Interstitial ordering on the honeycomb lattice, with a hard core, V₃, V₄ and V₆

The infinite honeycomb lattice consists of the integer points (x, y) with x − y not divisible by 3, with metric R² = x² + xy + y². Each site has an occupation n = 0 or 1, and H = Σ V nᵢnⱼ, counting each pair once, with couplings labelled by symmetry class. No two particles may form a pair of class 1 or 2. The particles model guest atoms in one gallery of prismatic sites, ignoring any lower symmetry of the host.

class | R² | example | pairs per site
1 | 1 | (1,0) to (0,1) | 3/2
2 | 3 | (2,0) to (0,1) | 3
3 | 4 | (−1,0) to (1,0) | 3/2
4 | 7 | (−2,0) to (0,1) | 3
6 | 12 | (−2,0) to (0,2) | 3

Bound the least energy per site E₀ at each filling θ from 0 to close packing, for (V₃, V₄, V₆) = (6, 3, 2), (5, 4, 1), (5, −1, 3), (5, −5, 4), (5, 3, −1), (−6, 2, 3), (−12, 7, 5), (10, 3, −5) and (−5, 3, 4).

With spatial averages θ = ⟨n⟩ and P = ⟨nᵢnⱼ⟩, the energy per site is E = (3/2)V₃P₃ + 3V₄P₄ + 3V₆P₆. An inequality that holds in every state of a small cluster can be averaged over all the cluster's symmetry images. That makes it a linear constraint on these moments in any configuration, periodic or not. Below, a, b, c, … are the values on a cluster's sites, in order, and brackets give the classes of their pairs. Coexisting domains of two structures attain the chord between their points (θ, E). Kanamori's method proves a chord to be E₀ by writing E minus the chord as a sum of nonnegative terms.

For (6, 3, 2), E = 9P₃ + 9P₄ + 6P₆. A search of periodic cells suggests these structures, with moments (θ, P₃, P₄, P₆):
I: the empty lattice; (0, 0, 0, 0); E = 0
II: particles only at (0,1), with periods (3,0), (0,3) (6-site √3×√3 cell); (1/6, 0, 0, 0); E = 0
III: particles only where 10x − y ≡ 1, 4, 26, 29 mod 30 (20-site cell); (1/5, 1/15, 1/30, 0); E = 9/10
IV: particles only where 4x − y ≡ 1, 11 mod 12 (8-site cell); (1/4, 1/6, 1/12, 1/12); E = 11/4

Chord I–II is exact, as E = 9P₃ + 9P₄ + 6P₆ ≥ 0.
On the 6-site cluster a (1,−1), b (1,0), c (2,0), d (−1,1), e (0,1), f (0,2) [ab, ac, ae, bc, bd, be, bf, ce, de, df, ef excluded; ad, cf in class 3; af, cd in 4], the integer N = a+b+c+d+e+f has ⟨N⟩ = 6θ and ⟨N²⟩ = 6θ + 4P₃ + 4P₄, so (N−1)(N−2) ≥ 0 gives L₁ = 1 − 6θ + 2P₃ + 2P₄ ≥ 0.
Chord II–III is exact, as E − (27θ − 9/2) = (9/2)L₁ + 6P₆ ≥ 0.
On the centred triangle a (3,−2), b (−1,0), c (1,0), d (1,2) [ac, bc, cd in 3; ab, ad, bd in 6], N = a+b−c+d has ⟨N⟩ = 2θ and ⟨N²⟩ = 4θ − 6P₃ + 6P₆, so N(N−1) ≥ 0 gives L₂ = θ − 3P₃ + 3P₆ ≥ 0.
On the regular hexagon a (1,0), b (2,0), c (0,1), d (2,1), e (0,2), f (1,2) [ab, ac, ad, ae, bc, bd, bf, ce, cf, de, df, ef excluded; af, be, cd in 3], N = a+b+c+d+e+f has ⟨N⟩ = 6θ and ⟨N²⟩ = 6θ + 6P₃, so (N−1)(N−2) ≥ 0 gives L₃ = 1 − 6θ + 3P₃ ≥ 0.
Chord III–IV is exact, as E − (37θ − 13/2) = (9/2)L₁ + 2L₂ + 2L₃ ≥ 0.
On the centred triangle a (1,−1), b (1,0), c (2,0), d (0,1) [all pairs excluded], only one particle fits, so L₄ = 1 − 4θ ≥ 0.
Also 1/4 − θ = (1/4)L₄, so IV is close-packed.

So at chemical potential μ the ground state has θ = 1/6 for 0 < μ < 27 and θ = 1/5 for 27 < μ < 37. A linear program at fixed θ also bounds E₀, starting from the range that the one-site moment leaves each term alone (Fréchet's inequalities). The table gives its bound at the θ of II, III and IV as larger clusters are admitted, and the worst gap there, relative to |E| = 11/4 of IV.

θ | 1/6 | 1/5 | 1/4 | gap
each term alone (Fréchet) | 0 | 0 | 0 | 100%
plus L on ≤ 4 sites | 0 | 0 | 0 | 100%
plus L on ≤ 6 sites | 0 | 9/10 | 11/4 | 0

For (5, 4, 1), E = (15/2)P₃ + 12P₄ + 3P₆. The candidates are:
I: θ = 0, E = 0
II: θ = 1/6, E = 0
III: θ = 1/5, E = 9/10
V: particles only where 2x − 5y ≡ 1, 5, 11, 19, 25, 29 mod 39 (26-site √13×√13 cell); (3/13, 2/13, 1/26, 1/13); E = 24/13
IV: θ = 1/4, E = 5/2

Chord I–II is exact, as E = (15/2)P₃ + 12P₄ + 3P₆ ≥ 0.
On a (1,−1), b (1,0), c (2,0), d (2,1), e (3,1), f (0,2) [ab, ac, bc, bd, bf, cd, ce, de, df excluded; cf in 3; ad, af, be, ef in 4; ae in 6], N = a+b+c+d+e+f has ⟨N⟩ = 6θ and ⟨N²⟩ = 6θ + 2P₃ + 8P₄ + 2P₆, so (N−1)(N−2) ≥ 0 gives L₅ = 1 − 6θ + P₃ + 4P₄ + P₆ ≥ 0.
Chord II–III is exact, as E − (27θ − 9/2) = (3/2)L₃ + 3L₅ ≥ 0.
Chord III–V is exact, as E − ((123/4)θ − 21/4) = (9/2)L₁ + (3/4)L₂ + (3/4)L₅ ≥ 0.
On (−1,0), (1,0), (1,2) [ab, bc in 3; ac in 6], (a−b+c)(a−b+c−1) ≥ 0 gives L₆ = θ − 2P₃ + P₆ ≥ 0.
Chord V–IV is exact, as E − (34θ − 6) = 6L₁ + (1/2)L₂ + (3/2)L₆ ≥ 0.
So θ = 1/6 for 0 < μ < 27, θ = 1/5 for 27 < μ < 123/4 and θ = 3/13 for 123/4 < μ < 34. At θ = 1/4 the linear program's bound, with Fréchet's inequalities always kept, drops from 5/2 to 9/4 without L₁ and 39/16 without L₆. No other single L matters there.

For (5, −1, 3), E = (15/2)P₃ − 3P₄ + 9P₆. The candidates are:
I: θ = 0, E = 0
VI: particles only where x − 2y ≡ 0 mod 7 (14-site √7×√7 cell); (1/7, 0, 1/14, 0); E = −3/14
VII: particles only at (0,1), (1,3), with periods (3,−3), (3,3) (12-site cell); (1/6, 0, 1/18, 0); E = −1/6
VIII: particles only where 4x − y ≡ 1, 8 mod 15 (10-site cell); (1/5, 1/15, 1/15, 0); E = 3/10
IV: θ = 1/4, E = 7/4

On a (0,−1), b (2,0), c (0,1), d (−2,2) [bc, cd excluded; ac in 3; ab, ad in 4; bd in 6], N = b+c+d−a has ⟨N⟩ = 2θ and ⟨N²⟩ = 4θ − 2P₃ − 4P₄ + 2P₆, so N(N−1) ≥ 0 gives L₇ = θ − P₃ − 2P₄ + P₆ ≥ 0.
Chord I–VI is exact, as E + (3/2)θ = (3/2)L₇ + 9P₃ + (15/2)P₆ ≥ 0.
On a (3,−2), b (1,−1), c (−1,0), d (1,0), e (2,0), f (0,1), g (2,1), k (0,2), l (1,2), add these lines, whose means follow the arrows:
  2b − (a + c + d + e + f + l) → −4θ
  ad + cd + dl → 3P₃
  −3(bg + bk) → −6P₄
  ac + al + cl → 3P₆
  af + ce − 2bl → 0, in a further class 5, with R² = 9
Over 36 allowed states the least sum is −1, so L₈ = 1 − 4θ + 3P₃ − 6P₄ + 3P₆ ≥ 0.
Chord VI–VII is exact, as E − (2θ − 1/2) = (1/2)L₈ + 6P₃ + (15/2)P₆ ≥ 0.
Chord VII–VIII is exact, as E − (14θ − 5/2) = 2L₃ + (1/2)L₈ + (15/2)P₆ ≥ 0.
Chord VIII–IV is exact, as E − (29θ − 11/2) = (5/2)L₂ + (11/2)L₃ + (3/2)L₇ ≥ 0.
So θ = 1/7 for −3/2 < μ < 2, θ = 1/6 for 2 < μ < 14 and θ = 1/5 for 14 < μ < 29. At θ = 1/4 the linear program's bound drops from 7/4 to 27/16 without L₃ and 13/8 without L₇. No other single L matters there.

For (5, −5, 4), E = (15/2)P₃ − 15P₄ + 12P₆. The candidates are:
I: θ = 0, E = 0
VI: θ = 1/7, E = −15/14
VIII: θ = 1/5, E = −1/2
IV: θ = 1/4, E = 1

Chord I–VI is exact, as E + (15/2)θ = (15/2)L₇ + 15P₃ + (9/2)P₆ ≥ 0.
Chord VI–VIII is exact, as E − (10θ − 5/2) = (5/2)L₈ + (9/2)P₆ ≥ 0.
Chord VIII–IV is exact, as E − (30θ − 13/2) = (3/2)L₂ + (13/2)L₃ + (15/2)L₇ ≥ 0.
So θ = 1/7 for −15/2 < μ < 10 and θ = 1/5 for 10 < μ < 30.

For (5, 3, −1), E = (15/2)P₃ + 9P₄ − 3P₆. The candidates are:
I: θ = 0, E = 0
IX: particles only at (1,0), with periods (2,2), (−2,4) (8-site 2×2 cell); (1/8, 0, 0, 1/8); E = −3/8
II: θ = 1/6, E = 0
X: particles only at (0,1), (2,1), with periods (2,2), (−2,4) (8-site 2×2 cell); (1/4, 1/4, 0, 1/4); E = 9/8

On (−2,0), (0,2) [in class 6], L₉ = ⟨b(1−a)⟩ = θ − P₆ ≥ 0.
Chord I–IX is exact, as E + 3θ = 3L₉ + (15/2)P₃ + 9P₄ ≥ 0.
On a (0,−1), b (1,−1), c (−1,0), d (1,0), e (2,0), f (−1,1), g (0,1), k (−2,2), l (0,2), add:
  e + k − 2(a + b + c + d + f + g + l) → −12θ
  2(ag + bf + cd) + el + kl → 8P₃
  2(bl + cl) + ae + ak − (dk + ef) → 4P₄
  −4ek → −4P₆
  2al − (bk + ce) → 0, in class 5
Over 32 allowed states the least sum is −2, so L₁₀ = 1 − 6θ + 4P₃ + 2P₄ − 2P₆ ≥ 0.
Chord IX–II is exact, as E − (9θ − 3/2) = (3/2)L₁₀ + (3/2)P₃ + 6P₄ ≥ 0.
Chord II–X is exact, as E − ((27/2)θ − 9/4) = (1/2)L₅ + (7/4)L₁₀ + (7/2)P₄ ≥ 0.
So θ = 1/8 for −3 < μ < 9 and θ = 1/6 for 9 < μ < 27/2.

For (−6, 2, 3), E = −9P₃ + 6P₄ + 9P₆. The candidates are:
I: θ = 0, E = 0
XI: particles only where 4x − y ≡ 1, 11 mod 18 (12-site cell); (1/6, 1/9, 0, 1/18); E = −1/2
XII: particles only where 4x − y ≡ 0, 2 mod 10 (20-site cell); (1/5, 2/15, 1/60, 1/15); E = −1/2
V: θ = 3/13, E = −6/13
IV: θ = 1/4, E = −1/4

Chord I–XI is exact, as E + 3θ = 3L₂ + 6P₄ ≥ 0.
On a (2,−2), b (0,−1), c (1,−1), d (−2,0), e (−1,0), f (1,0), g (2,0), k (−1,1), l (0,1), m (0,2), add:
  3g − (a + b + c + d + e + f + k + l + m) → −6θ
  bl + ck + ef − 3(ag + gm) → −3P₃
  4(ae + em) + al + cd + cm + dl → 12P₄
  4am + ad + dm → 6P₆
  ak + bm + df − 3eg → 0, in class 5
Over 45 allowed states the least sum is −1, so L₁₁ = 1 − 6θ − 3P₃ + 12P₄ + 6P₆ ≥ 0.
Chord XI–XII is exact, as E + 1/2 = (3/2)L₂ + (3/2)L₆ + (1/2)L₁₁ ≥ 0.
On the sites of L₁₀, add:
  2l − (a + b + c + d + e + f + g + k) → −6θ
  ag + bf + cd − 2(el + kl) → −P₃
  3(ae + ak) + dk + ef → 8P₄
  3ek → 3P₆
  bk + ce − 2al → 0, in class 5
Over 32 allowed states the least sum is −1, so L₁₂ = 1 − 6θ − P₃ + 8P₄ + 3P₆ ≥ 0.
Chord XII–V is exact, as E − ((5/4)θ − 3/4) = (7/4)L₂ + (3/2)L₆ + (3/4)L₁₂ ≥ 0.
Chord V–IV is exact, as E − (11θ − 3) = 3L₁ + L₂ + 6L₆ ≥ 0.
So θ = 1/6 for −3 < μ < 0, θ = 1/5 for 0 < μ < 5/4 and θ = 3/13 for 5/4 < μ < 11. At θ = 1/6 the linear program's bound drops from −1/2 to −5/8 without L₂. No other single L matters there.

For (−12, 7, 5), E = −18P₃ + 21P₄ + 15P₆. The candidates are:
I: θ = 0, E = 0
XI: θ = 1/6, E = −7/6
XII: θ = 1/5, E = −21/20
X: θ = 1/4, E = −3/4

Chord I–XI is exact, as E + 7θ = 4L₂ + 3L₆ + 21P₄ ≥ 0.
On a (2,−2), b (0,−1), c (1,−1), d (3,−1), e (−1,0), f (1,0), g (2,0), k (−1,1), l (2,1), m (0,2), o (1,2), add:
  2(c + g) − (a + b + d + f + k + l + m) → −3θ
  −2(ag + cd + ck + gm) → −8P₃
  3(ae + do + em + ko) → 12P₄
  3(am + dk) + bl → 7P₆
  ak + al + bd + bm + dm + kl − 3(co + eg) → 0, in class 5
Over 65 allowed states the least sum is −1, so L₁₃ = 1 − 3θ − 8P₃ + 12P₄ + 7P₆ ≥ 0.
Chord XI–XII is exact, as E − ((7/2)θ − 7/4) = (13/4)L₆ + (1/2)L₁₁ + (5/4)L₁₃ ≥ 0.
Chord XII–X is exact, as E − (6θ − 9/4) = (21/4)L₆ + (3/2)L₁₂ + (3/4)L₁₃ ≥ 0.
So θ = 1/6 for −7 < μ < 7/2 and θ = 1/5 for 7/2 < μ < 6. At θ = 1/6 the linear program's bound drops from −7/6 to −89/72 without L₆. No other single L matters there.

For (10, 3, −5), E = 15P₃ + 9P₄ − 15P₆. The candidates are:
I: θ = 0, E = 0
IX: θ = 1/8, E = −15/8
X: θ = 1/4, E = 0

Chord I–IX is exact, as E + 15θ = 15L₉ + 15P₃ + 9P₄ ≥ 0.
Chord IX–X is exact, as E − (15θ − 15/4) = (15/2)L₉ + (15/4)L₁₀ + (3/2)P₄ ≥ 0.
So θ = 1/8 for −15 < μ < 15.

For (−5, 3, 4), E = −(15/2)P₃ + 9P₄ + 12P₆. The candidates are:
I: θ = 0, E = 0
XIII: particles only at (0,−7), (0,−1), (5,0), (8,0), (0,1), (0,4), (2,4), (1,9), with periods (5,5), (9,−9) (60-site cell); (2/15, 2/45, 0, 0); E = −1/3
III: θ = 1/5, E = −1/5
V: θ = 3/13, E = 3/26
IV: θ = 1/4, E = 1/2

Chord I–XIII is exact, as E + (5/2)θ = (5/2)L₂ + 9P₄ + (9/2)P₆ ≥ 0.
On a cluster of 24 sites, optimized weights (not listed), checked on all 2,659 allowed states, give L₁₄ = 4 − 21θ − 24P₃ + 60P₄ + 51P₆ ≥ 0.
Chord XIII–III is not proved: E − (2θ − 5/8) = (11/8)L₂ + (1/8)L₁₁ + (1/8)L₁₄ + (3/4)P₆ ≥ 0 falls 1/40 short, at moments (1/6, 1/18, 1/72, 0) for which no structure was found.
Chord III–V is exact, as E − ((41/4)θ − 9/4) = (3/2)L₁ + (13/4)L₂ + (3/4)L₁₂ ≥ 0.
Chord V–IV is exact, as E − (20θ − 9/2) = (9/2)L₁ + (5/2)L₂ + (9/2)L₆ ≥ 0.
So θ = 3/13 for 41/4 < μ < 20. This leaves out the structures next to an unproved chord. At θ = 1/4 the linear program's bound drops from 1/2 to 5/16 without L₁ and 17/52 without L₆. No other single L matters there.

The searches whose results were kept took 2 s.